Two-electron density-matrix bounds for triplet NiCl₄²⁻, (12e, 8o)

The model geometry, chosen for the triplet, is Td, with these bond lengths in Å: each Ni–Cl 2.27. H is the Coulomb Hamiltonian of 12 electrons in the 8 natural orbitals of a ³A₂ CASSCF/def2-SVP solution, with 43 inner orbitals (19 a₁, 4 a₂, 10 b₁, 10 b₂) kept full. This finite model is defined by its integrals in double precision, and its lower bounds say nothing about the continuum.

Orbitals (C2v labels; main atomic weights; outer means beyond the valence shells):
1 (b₁): mixed; Cl3/Cl4 3p 80%, Cl1/Cl2 3p 12%
2 (b₂): mixed; Cl1/Cl2 3p 80%, Cl3/Cl4 3p 12%
3 (a₁), 4 (a₂), 5 (a₁), 6 (b₁), 7 (b₂): Ni 3d
8 (a₁): outer Ni d

The determinant Φ with occupations |22222110⟩ and unpaired spins up lies at −3344.2720 hartree. E is H's lowest triplet eigenvalue, in millihartree (mEh) from there, and −E will be called the correlation energy. How closely does each positivity condition bound E, and what does it forbid?

Energy bounds are rounded outwards (lower ones down, upper ones up). The gaps and percentages that follow come from the printed numbers, and are rounded down where marked ≥.

⟨H⟩ is linear in the one- and two-electron density matrices (the moments), so its minimum under conditions that every state obeys is a lower bound, here certified in interval arithmetic. The minimizing moments are called the optimum. With annihilators a, occupations n = a†a and their total N, ⟨B†B⟩ ≥ 0 for any linear combination B of monomials aa (D), a†a† (Q) or a†a (G). For aaa (T1) or a†aa (T2), the three-electron terms cancel in ⟨B†B + BB†⟩ ≥ 0. With S_z = S = 1, the sum rules are ⟨X(N↑ − 7)⟩ = ⟨X(N↓ − 5)⟩ = ⟨XS₊⟩ = 0 for X = 1 or a†a. They fix 21 ↑↑, 35 ↑↓ and 10 ↓↓ electron pairs, and 0, 3 and 3 hole pairs. The 804 distinct moments fill blocks of these sizes.
operators | A₁ | A₂ | B₁ | B₂
D, Q, ΔS_z = 0 | 18 | 14 | 16 | 16
D, Q, ΔS_z = ±1 | 5 | 7 | 8 | 8
G, ΔS_z = 0 | 36 | 28 | 32 | 32
G, ΔS_z = ±1 | 18 | 14 | 16 | 16
T1, ΔS_z = ±1/2 | 54 | 58 | 56 | 56
T1, ΔS_z = ±3/2 | 11 | 17 | 14 | 14
T2, ΔS_z = ±1/2 | 186 | 182 | 184 | 184
T2, ΔS_z = ±3/2 | 54 | 58 | 56 | 56

H couples Φ by V = 35 mEh to a function with occupations |22211220⟩ that lies Δ = 73 above it, so those two alone reach about Δ/2 − √(V² + Δ²/4) = −14. Full CI (99 ³A₂ functions) gives a state Ψ with the leading weights |22222110⟩ 0.861, |22211220⟩ 0.136, |22022112⟩ 0.0015, |12122211⟩ 0.00043, |21122121⟩ 0.00043, |22011222⟩ 0.00028 and occupations 2.000, 2.000, 1.995, 1.864, 1.864, 1.137, 1.137, 0.005. Ψ proves E ≤ −22.4005 and is numerically exact, so a lower bound's gap to that is its own slack. Among cheaper upper bounds, CISD (42 functions) gives −21.35 and CISDT (87 functions) gives −21.51, with excitations counted by orbital occupations.

In the ladder, Pauli caps each spin orbital at one electron. An eigenvalue is the least value of a condition's mean square over B with coefficients of norm 1, and the last column has those below −10⁻⁵ of the next two conditions, at each optimum.
conditions | E ≥ | gap | gap over −E | seconds | eigenvalues
D | −12283 | 12260.5995 | 54734% | 0.5 | Q −5.0, G −25
D+Pauli | −6432 | 6409.5995 | 28614% | 0.3 | Q −1.0, G −8.2
DQ | −50.3 | 27.8995 | 125% | 0.4 | G −0.12, T1 −0.063
DG | −40.59 | 18.1895 | 81% | 0.6 | Q −0.18, T1 −0.18
DQG | −22.677 | 0.2765 | 1.2% | 0.8 | T1 −0.00062, T2 −0.0012
DQG+T1 | −22.4911 | 0.0906 | 0.40% | 2.1 | T2 −0.00056
DQG+T2 | −22.4110 | 0.0105 | 0.047% | 13 | T1 −0.00001
DQG+T1+T2 | −22.4102 | 0.0097 | 0.043% | 14 | –

D alone lets orbital 3 [Ni 3d] hold 5.25 electrons, and Pauli closes 48% of the D gap.

The D+Pauli optimum violates Q, for example on orbitals 1 [mixed] and 6 [Ni 3d]. For B = a†₁↑a†₆↑, B†B = (1−n₁↑)(1−n₆↑) = 1 − n₁↑ − n₆↑ + n₁↑n₆↑ has the rounded mean 0.000 in Ψ, but −1.000 in that optimum. In all, Q closes 99.6% of the D+Pauli gap. Imposing this inequality alone gains next to nothing. All of Q on these 2 orbitals gives E ≥ −5664, or 12% of the gain from Q.

The DQ optimum violates G, for example on orbitals 6 [Ni 3d] and 8 [outer Ni d]. For B = a†₆↓a₈↓, B†B = (1−n₆↓)n₈↓ = n₈↓ − n₆↓n₈↓ has the mean 0.002 in Ψ, but −0.015 in that optimum. In all, G closes 99.0% of the DQ gap. Imposing this inequality alone gives E ≥ −48.3, or 7.2% of the gain from G. All of G on these 2 orbitals gives E ≥ −48.3, or 7.2% of that gain.

The DG optimum violates Q, for example on orbitals 4, 5 [Ni 3d]. For B = a†₄↓a†₅↓, B†B = (1−n₄↓)(1−n₅↓) = 1 − n₄↓ − n₅↓ + n₄↓n₅↓ has the mean 0.136 in Ψ, but −0.071 in that optimum. In all, Q closes 98% of the DG gap. Imposing this inequality alone gives E ≥ −38.16, or 14% of the gain from Q. All of Q on these 2 orbitals gives E ≥ −38.14, or 14% of that gain.

The DQG optimum violates T1, for example on orbitals 3, 4 [Ni 3d] and 8 [outer Ni d]. For B = a₈↓a₄↓a₃↓ (braces are anticommutators), {B†, B} = n₃↓n₄↓n₈↓ + (1−n₃↓)(1−n₄↓)(1−n₈↓) = 1 − n₃↓ − n₄↓ − n₈↓ + n₃↓n₄↓ + n₃↓n₈↓ + n₄↓n₈↓ has the rounded mean 0.0000 in Ψ, but −0.0003 in that optimum. In all, T1 closes 67% of the DQG gap. Imposing this inequality alone gives E ≥ −22.675, or 1.1% of the gain from T1. All of T1 on these 3 orbitals gives E ≥ −22.668, or 4.8% of that gain.

The DQG optimum violates T2, for example on orbitals 3, 5, 6, 7 [Ni 3d] and 8 [outer Ni d]. Take B₁ = n₇↓a₈↓, B₂ = n₆↓a₈↓ and B₃ = a†₅↓a₈↓a₃↓.
rounded mean of | Ψ | DQG
{B₁†, B₁} = n₇↓n₈↓ + n₇↓(1−n₈↓) = n₇↓ | 0.1366 | 0.1389
{B₂†, B₂} = n₆↓n₈↓ + n₆↓(1−n₈↓) | 0.1366 | 0.1389
{B₃†, B₃} = n₃↓(1−n₅↓)n₈↓ + (1−n₃↓)n₅↓(1−n₈↓) | 0.0001 | 0.0000
{B₁†, B₂} = n₆↓n₇↓n₈↓ + n₆↓n₇↓(1−n₈↓) = n₆↓n₇↓ | 0.1361 | 0.1368
{B₁†, B₃} = −[n₇↓n₈↓ + n₇↓(1−n₈↓)]a†₅↓a₃↓ = −n₇↓a†₅↓a₃↓ | 0.0000 | −0.0010
{B₂†, B₃} = −[n₆↓n₈↓ + n₆↓(1−n₈↓)]a†₅↓a₃↓ = −n₆↓a†₅↓a₃↓ | 0.0000 | 0.0010
For B = B₁ − B₂ + 2B₃, the last column gives ⟨B†B + BB†⟩ = 0.1389 + 0.1389 + 4×0.0000 − 2×0.1368 − 4×0.0010 − 4×0.0010 = −0.0038, against 0.0014 in Ψ. In all, T2 closes 96% of the DQG gap. Imposing this 3×3 block alone gives E ≥ −22.672, or 1.9% of the gain from T2. All of T2 on these 5 orbitals gives E ≥ −22.651, or 9.8% of that gain.

The DQG+T1 optimum violates T2, for example on orbitals 3, 4, 6 [Ni 3d] and 8 [outer Ni d]. Take B₁ = a†₈↑a₆↓a₃↓ and B₂ = a†₄↑a₆↓a₄↓.
rounded mean of | Ψ | DQG+T1
{B₁†, B₁} = n₃↓n₆↓(1−n₈↑) + (1−n₃↓)(1−n₆↓)n₈↑ = n₈↑ + n₃↓n₆↓ − n₃↓n₈↑ − n₆↓n₈↑ | 0.137259 | 0.137176
{B₂†, B₂} = (1−n₄↑)n₄↓n₆↓ + n₄↑(1−n₄↓)(1−n₆↓) | 0.000018 | 0.000003
{B₁†, B₂} = −[n₆↓ + (1−n₆↓)]a†₃↓a†₄↑a₈↑a₄↓ = −a†₃↓a†₄↑a₈↑a₄↓ | −0.001387 | −0.001373
In the last column the cross term's size exceeds the Cauchy–Schwarz limit √(0.137176×0.000003) = 0.000642. For B = B₁ + 64B₂, ⟨B†B + BB†⟩ = 0.137176 + 4096×0.000003 − 128×0.001373 = −0.026280, against 0.033451 in Ψ. In all, T2 closes 89% of the DQG+T1 gap. Imposing this 2×2 block alone gains next to nothing. All of T2 on these 4 orbitals gives E ≥ −22.4909, or 0.2% of the gain from T2.

The optima's moments, here and above, are uncertified. In this selection, n with no arrow counts both spins, and S is an orbital's spin.
rounded mean of | Ψ | DQG+T1+T2 | DQG+T1 | DQG | DQ
n₁, n₂ | 2.000 | 1.999 | 1.999 | 1.999 | 1.969
n₃ | 1.995 | 1.995 | 1.995 | 1.995 | 1.930
n₄ | 1.864 | 1.864 | 1.864 | 1.863 | 1.918
n₅ | 1.864 | 1.864 | 1.864 | 1.861 | 1.918
n₆, n₇ | 1.137 | 1.137 | 1.137 | 1.139 | 1.131
n₈ | 0.005 | 0.005 | 0.005 | 0.005 | 0.033
a†₈↑a†₈↓a₃↓a₃↑ | −0.043 | −0.043 | −0.043 | −0.044 | −0.121
S₆·S₇ | 0.216 | 0.216 | 0.216 | 0.215 | 0.210
S₄·S₅ | 0.034 | 0.034 | 0.034 | 0.034 | 0.024

So −22.4102 ≤ E ≤ −22.4005. CISD provably holds at least 21.35/22.677 ≥ 94.1% of the correlation energy by DQG, and 21.35/22.4102 ≥ 95.2% by DQG+T1+T2.